Bounds on the pair-binding energy of a hexagonal bipyramid in the attractive Hubbard model

The eight sites have one orbital each, and the 18 bonds are 1–2–…–7, 1–6, 1–7, 1–8, 2–7, 2–8, 3–7, 3–8, 4–7, 4–8, 5–7, 5–8 and 6–8. The Hamiltonian is H = −t Σ hᵢⱼ + U Σ nᵢ↑nᵢ↓, where hᵢⱼ = Σσ (c†ᵢσ cⱼσ + h.c.) hops along a bond. Here t = 1 and U = −8, so energies are in units of t.

E(N) is the lowest energy of this finite lattice model with N electrons and any spin. We bound Δ = E(6) + E(4) − 2E(5).

Bounds are rounded outwards (lower ones down, upper ones up). Differences and percentages come from the printed numbers.

The one-electron levels are −4.6056, −1 (twice), 0, 1 (twice), 2 and 2.6056, so five free electrons leave an open shell, with three in the two orbitals at −1.

energy | N = 4 | N = 5 | N = 6 | second difference
free electrons | −11.2112 | −12.2112 | −13.2112 | 0.0000
least interaction energy | −16 | −16 | −24 | −8
best determinant found (upper bounds) | −19.359 | −21.435 | −27.558 | −4.047
Lanczos vector (upper bounds) | −20.436 | −22.474 | −28.758 | −4.246

The Lanczos vectors have spins 0, 1/2 and 0. To prove Δ < 0, a lower bound on E(5) must exceed the mean of its neighbours' upper bounds, −24.597. For each N we minimize ⟨H⟩ over moments for which ⟨A†B⟩ is a positive semidefinite matrix and ⟨A†(Σnᵢ − N)⟩ = 0, averaging over the 24 permutations of the sites that preserve H, and verify the dual solution in interval arithmetic. For N = 5 every multiplet has a member with total Sᶻ = ½, so that is fixed too. At odd N, operators that lead to an impossible sector are set to annihilate the state. Rung 0 draws A and B from 1, cᵢσ, nᵢ, nᵢ↑nᵢ↓, cᵢ↑cᵢ↓ and the spins Sᵢ, and each later rung adds a family, all together with adjoints, spin-rotated images and i ↔ j.

rung | added | most moments | seconds | E(4) ≥ | E(5) ≥ | E(6) ≥ | Δ ≥ | Δ ≤
0 | – | 59 | 0.1 | −27.212 | −28.212 | −37.212 | −19.476 | 7.230
1 | nᵢ↓cᵢ↑ on the 8 sites | 81 | 0.2 | −21.394 | −24.401 | −29.972 | −6.418 | −0.392
2 | c†ⱼ↓cᵢ↑cᵢ↓ on the 18 bonds | 206 | 0.5 | −21.325 | −24.172 | −29.892 | −6.269 | −0.850
3 | nᵢcⱼ↑ on the 18 bonds | 377 | 0.9 | −20.603 | −23.298 | −29.048 | −4.703 | −2.598
4 | c†ᵢσ cⱼσ′ and cᵢσ cⱼσ′ on the 18 bonds | 500 | 1.1 | −20.594 | −23.256 | −29.045 | −4.691 | −2.682
5 | c†ₖ↓cᵢ↑cᵢ↓ on the 10 pairs i, k two bonds apart | 613 | 1.5 | −20.535 | −23.082 | −28.954 | −4.541 | −3.030
6 | nᵢcₖ↑ on the 10 pairs i, k two bonds apart | 661 | 2.1 | −20.506 | −22.922 | −28.902 | −4.460 | −3.350
7 | Sᶻᵢcⱼ↑ + S⁻ᵢcⱼ↓ on the 18 bonds | 957 | 5.5 | −20.489 | −22.871 | −28.886 | −4.427 | −3.452

Rung 1 is the first to prove Δ < 0, so no chemical potential makes N = 5 the ground state. Moving one electron between two separate copies that hold 5 each lowers their total energy by 3.452 to 4.427. The last brackets on the three energies are 0.053, 0.397 and 0.128 wide, which makes that on Δ 0.975 wide, or 23% of the trial states' |Δ|.

Rung 7 gives these bounds when it is told less about the sector. With only the mean number fixed, it admits an equal mixture of 4 and 6 electrons, so no list of operators could prove Δ < 0.

rung 7 with | E(4) ≥ | E(5) ≥ | E(6) ≥ | Δ ≥ | Δ ≤
no condition on Sᶻ | −20.489 | −24.754 | −28.886 | −4.427 | 0.314
only ⟨Σnᵢ⟩ = N | −20.493 | −24.755 | −28.887 | −4.432 | 0.316

These are some of the last rung's uncertified moments, with the symmetry-averaged trial states' in brackets.

moment | N = 4 | N = 5 | N = 6
⟨n₁⟩ | 0.505 (0.503) | 0.718 (0.730) | 0.832 (0.836)
⟨n₇⟩ | 0.486 (0.492) | 0.347 (0.309) | 0.505 (0.491)
Σ⟨nᵢ↑nᵢ↓⟩ | 1.543 (1.546) | 1.707 (1.665) | 2.526 (2.530)

Around other electron numbers, rung 7 gives:

N | E(N) ≥ | E(N) ≤ | Δ ≥ | trial Δ | Δ ≤
2 | −11.605 | −11.604 | – | – | –
3 | −14.116 | −14.066 | −3.962 | −3.908 | −3.808
4 | −20.489 | −20.436 | 3.885 | 4.332 | 4.438
5 | −22.871 | −22.474 | −4.427 | −4.246 | −3.452
6 | −28.886 | −28.758 | 3.669 | 4.752 | 5.008
7 | −30.976 | −30.290 | −4.969 | −4.685 | −3.313
8 | −36.663 | −36.507 | 3.569 | 4.849 | 5.161
9 | −38.469 | −37.875 | – | – | –